He⁺ in a slab of width 3.5: a two-sided bound from Temple's inequality, and the terms that raise the lower bound

An electron moves at distance r from a nucleus of charge 2 fixed at the origin. A hard wall confines it to −1 ≤ z ≤ 2.5. E is the ground-state energy. In atomic units
  H = −∇²/2 + V, with V = −2/r.
The task is to bound E from both sides, without a basis set. Proved bounds are rounded outwards at each step, starting from unrounded values. The window and the final percentages come from the printed energies, and a number after “at most” is rounded up.

The configurations are |z| ≤ r with −1 ≤ z ≤ 2.5. The lowest state is unique and has no nodes, so it is a function of r and z. With Δ = ∇²,
  |∇r|² = 1, |∇z|² = 1, ∇r·∇z = z/r, Δr = 2/r, Δz = 0.

Let E₁ be the next level among states of this form, or the start of their continuum if there is none. On these states (H − E)(H − E₁) ≥ 0, as no level lies between. For a trial state with mean ⟨H⟩ < E₁ and variance σ² = ⟨H²⟩ − ⟨H⟩², that gives
  ⟨H⟩ − σ²/(E₁ − ⟨H⟩) ≤ E ≤ ⟨H⟩ (Temple's inequality).
E₁ may be replaced by a proved lower bound that is still above ⟨H⟩, but not by a variational estimate, which is too high. So first bound E₁ from below.

Share the kinetic energy between K = −κ∇²/2 − 2/r and L = −η²∇²/2, with κ + η² = 1.
Take K first, without the wall. This is hydrogen-like, with levels −2/(κn²), and among all states with this angular momentum about the axis there is one with n = 1 below those with n = 2. So its two lowest levels are at least K₀ = −2/κ and K₁ = −1/(2κ).
Now take L. Motion along the walls is free, so the spectrum is continuous from its lowest point, and motion between them costs at least η²π²/24.5, where π² > 9.86. So its two lowest levels are at least L₀ = 0.4024η² and L₁ = 0.4024η².
By Weyl's inequality, E₁ is at least K₁ + L₀ and at least K₀ + L₁. Scan η from 0 to 0.95 in steps of 0.05. Some of the results, including the best, are:
  η | K₁ + L₀ | K₀ + L₁
  0 | −0.50 | −2.00
  0.3 | −0.52 | −2.17
  0.6 | −0.64 | −2.99
  0.9 | −2.31 | −10.21
The best is η = 0, which proves E₁ ≥ −0.50.

Another way is to use 1/r ≤ 1/ρ, where ρ is the distance from the axis. The motions along and across the axis then separate. Across it, there is a two-dimensional hydrogen-like atom, with levels −2/n², and with this angular momentum the lowest two have n = 1/2 and 3/2, and are −8 and −8/9. Along it, the levels between the walls are at least j²π²/24.5, and as π² > 9.86, those with j = 1 and 2 are at least 0.4024 and 1.609. Exciting one or the other gives at least −0.49 or −6.40, which proves E₁ ≥ −6.40.

The better of these is E₁ ≥ −0.5. Now take ψ = wP exp(−S), where w = 2.5 + 1.5z − z² vanishes on the wall. For any function g,
  H(g exp(−S)) = (Wg + ∇S·∇g − Δg/2) exp(−S), with W = V + ΔS/2 − |∇S|²/2.
The variance is the mean square of Hψ/ψ − ⟨H⟩, the deviation of the local energy. Each round shows how much of it lies in a few regions, but chooses its term by scanning a fixed list of 13 terms for P and 3 for S, with S limited to three terms in all. A constant in a denominator is tried at two values, and the better is used. Terms are ranked by the lower bound that they give. The best term, one of the next four, the one with the lowest ⟨H⟩ and a few drawn at random are shortlisted and optimized more thoroughly, and the best of them is kept. A large variational calculation, which is no part of the proof, is done first to set the regions and the constants, to measure gains and to judge when to stop.
The tables below are only computed. Those of the shortlists use unrounded values, and leave out near-ties with the best. For each state that is kept, P is optimized again after S is rounded, and ⟨H⟩ and σ² are enclosed by quadrature with rigorous error bounds.

Start with S = 1.9r and P = 1.
Then ⟨H⟩ ≈ −1.7587 and σ² ≤ 0.495. Temple's correction is at most 0.495/1.25 ≤ 0.396, which proves −2.155 ≤ E ≤ −1.758.

Round 1. Of four regions, which may overlap, those with the most variance are:
  region | probability | share of σ² | mean deviation there
  r < 0.24 | 7% | 11% | −0.37
  r > 1.3 | 11% | 6% | 0.01
  z < −0.41 | 4% | 53% | −2.0
With all the parameters optimized again for each shortlisted term:
  term | its coefficient | ⟨H⟩ | σ² | lower bound
  r² in P | 0.36 | −1.6881 | 0.450 | −2.067
  r³ in P | 0.21 | −1.6094 | 0.499 | −2.059
  z in S | 0.52 | −1.7975 | 0.273 | −2.008
  z³/r in P | no gain (meaning under about 1% of what is left to gain)
  1/(2 + r + z) in P | −29 | −1.8126 | 0.200 | −1.965
  z² in S | −0.35 | −1.7345 | 0.339 | −2.009
Keep 1/(2 + r + z) in P. Rounded, S = 1.4r and P = 1 − 20/(2 + r + z).
Then ⟨H⟩ ≈ −1.8099 and σ² ≤ 0.206. Temple's correction is at most 0.206/1.30 ≤ 0.159, which proves −1.969 ≤ E ≤ −1.809.

Round 2. Of four regions, which may overlap, those with the most variance are:
  region | probability | share of σ² | mean deviation there
  r > 1.3 | 11% | 17% | 0.24
  z < −0.41 | 7% | 54% | −0.5
  z > 0.76 | 7% | 8% | −0.35
With all the parameters optimized again for each shortlisted term:
  term | its coefficient | ⟨H⟩ | σ² | lower bound
  z⁴ in P | 6.7 | −1.8151 | 0.182 | −1.954
  z² in P | 2.8 | −1.8034 | 0.127 | −1.901
  z in P | −0.36 | −1.8235 | 0.157 | −1.942
  z² in S | −0.31 | −1.8234 | 0.0645 | −1.872
Keep z² in S, although z in P gives a lower ⟨H⟩. Rounded, S = 1.5r − 0.3z² and P = 1 − 40/(2 + r + z).
Then ⟨H⟩ ≈ −1.82331 and σ² ≤ 0.0648. Temple's correction is at most 0.0648/1.32 ≤ 0.0491, which proves −1.8725 ≤ E ≤ −1.8233.

Round 3. Of four regions, which may overlap, those with the most variance are:
  region | probability | share of σ² | mean deviation there
  r > 1.3 | 13% | 37% | 0.35
  z < −0.41 | 7% | 48% | −0.09
  z > 0.76 | 12% | 24% | 0.32
With all the parameters optimized again for each shortlisted term:
  term | its coefficient | ⟨H⟩ | σ² | lower bound
  z in S | 0.36 | −1.83566 | 0.0397 | −1.8654
  rz in P | 29 | −1.82437 | 0.0608 | −1.8702
  z³/r in P | −1.1 | −1.82249 | 0.0595 | −1.8675
  r² in P | 0.44 | −1.82831 | 0.0544 | −1.8693
  1/(1 + r − z) in P | −0.33 | −1.82601 | 0.0597 | −1.8710
Keep z in S. Rounded, S = 1.9r − 0.37z² + 0.36z and P = 1 + 0.6/(2 + r + z).
Then ⟨H⟩ ≈ −1.83571 and σ² ≤ 0.0397. Temple's correction is at most 0.0397/1.33 ≤ 0.0299, which proves −1.8657 ≤ E ≤ −1.8357.
In one more round, the best term closes less than a fifth of the gap from the last table's best bound to the large calculation's E, so stop here.

The window is 0.030 wide. The large variational calculation gives E ≈ −1.8420 and E₁ ≤ −0.19 (computed). So 79% of the window lies below E, and a better bound on E₁ could cut Temple's correction by at most 19%.